How densely can bosons fill a Landau level with some angular momenta forbidden?

Spinless bosons occupy one Landau level of the infinite plane, with magnetic length 1, and m is a pair's relative angular momentum. We bound the greatest filling ν, in particles per flux quantum, at which (a) no pair has m = 0, 2 or 4; (b) no pair has m = 0, 2, 4 or 6.

Ceilings on ν are rounded up, and ratios come from the printed numbers.

The guiding centres Rⱼ have a structure factor s = ⟨|Σⱼ exp(ik·Rⱼ)|²⟩/N ≥ 0, averaged over angles and without the mean density's peak. Write x = k² and [f] = ∫s f exp(−x/2) dx. A particle has on average aₘ = 2ν − 2(−1)ᵐ + [Lₘ] ≥ 0 partners of relative angular momentum m, with Laguerre's Lₘ(x). The statistics make aₘ = 0 for odd m. A nonnegative function has a nonnegative moment, and adding amplitudes until only ν is left caps ν. Interval arithmetic proves each inequality for all x ≥ 0.

(a) a₀ = a₂ = a₄ = 0. Laughlin's Π(zᵢ − zⱼ)⁶ reaches ν = 1/6.
W = 0.417L₀ + 0.239L₁ + 0.171L₂ + 0.099L₃ + 0.059L₄ + 0.019L₅ − 0.003L₇ = 1.001 − 1.188x + 0.949x²/2 − 0.42x³/6 + 0.049x⁴/24 + 0.044x⁵/120 − 0.021x⁶/720 + 0.003x⁷/5040 ≥ 0

x | 0.5 | 1 | 2.2 | 4 | 7.9 | 10 | 15 | 21.3
W | 0.517 | 0.220 | 0.002 | 0.149 | 0.005 | 0.440 | 4.966 | 2.592

So 0 ≤ [W] = 0.586 − 2.002ν, and ν ≤ 0.2928.

(b) a₀ = a₂ = a₄ = a₆ = 0. Laughlin's Π(zᵢ − zⱼ)⁸ reaches ν = 1/8.
W = 0.364L₀ + 0.226L₁ + 0.168L₂ + 0.109L₃ + 0.075L₄ + 0.039L₅ + 0.02L₆ = 1.001 − 1.504x + 1.635x²/2 − 1.199x³/6 + 0.57x⁴/24 − 0.159x⁵/120 + 0.02x⁶/720 ≥ 0

x | 0.5 | 1 | 1.9 | 4 | 6.6 | 10 | 15.5
W | 0.430 | 0.137 | 0.002 | 0.113 | 0.001 | 0.655 | 0.566

So 0 ≤ [W] = 0.506 − 2.002ν, and ν ≤ 0.2528.

Optimized ceilings on ν follow, first from the pair constraints up to a given m, and last with one group of them left out.

Constraints | (a) | (b) | Time
m ≤ 4 | 0.3334 | – | 0.02 s
m ≤ 5 | 0.3334 | – | 0.02 s
m ≤ 6 | – | 0.2501 | 0.02 s
m ≤ 7 | 0.2902 | 0.2501 | 0.02 s
m ≤ 11 | 0.2813 | 0.2207 | 0.04 s
m ≤ 15 | 0.2777 | 0.2156 | 0.05 s
m ≤ 19 | 0.2776 | 0.2134 | 0.06 s
m ≤ 19 without the statistics' zeros | 1.0001 | 1.0001 | –
m ≤ 19 without aₘ ≥ 0 | 0.2885 | 0.2233 | –

So the greatest filling lies (a) between 1/6 and 0.2776, a ratio of 1.67; (b) between 1/8 and 0.2134, a ratio of 1.71. With pair constraints alone, the relaxations' optima begin with these uncertified amplitudes, where 0 means under 0.0005:

m | 0 | 2 | 4 | 6 | 8 | 10
(a) aₘ | 0 | 0 | 0 | 5.94 | 0 | 0
(b) aₘ | 0 | 0 | 0 | 0 | 6.03 | 0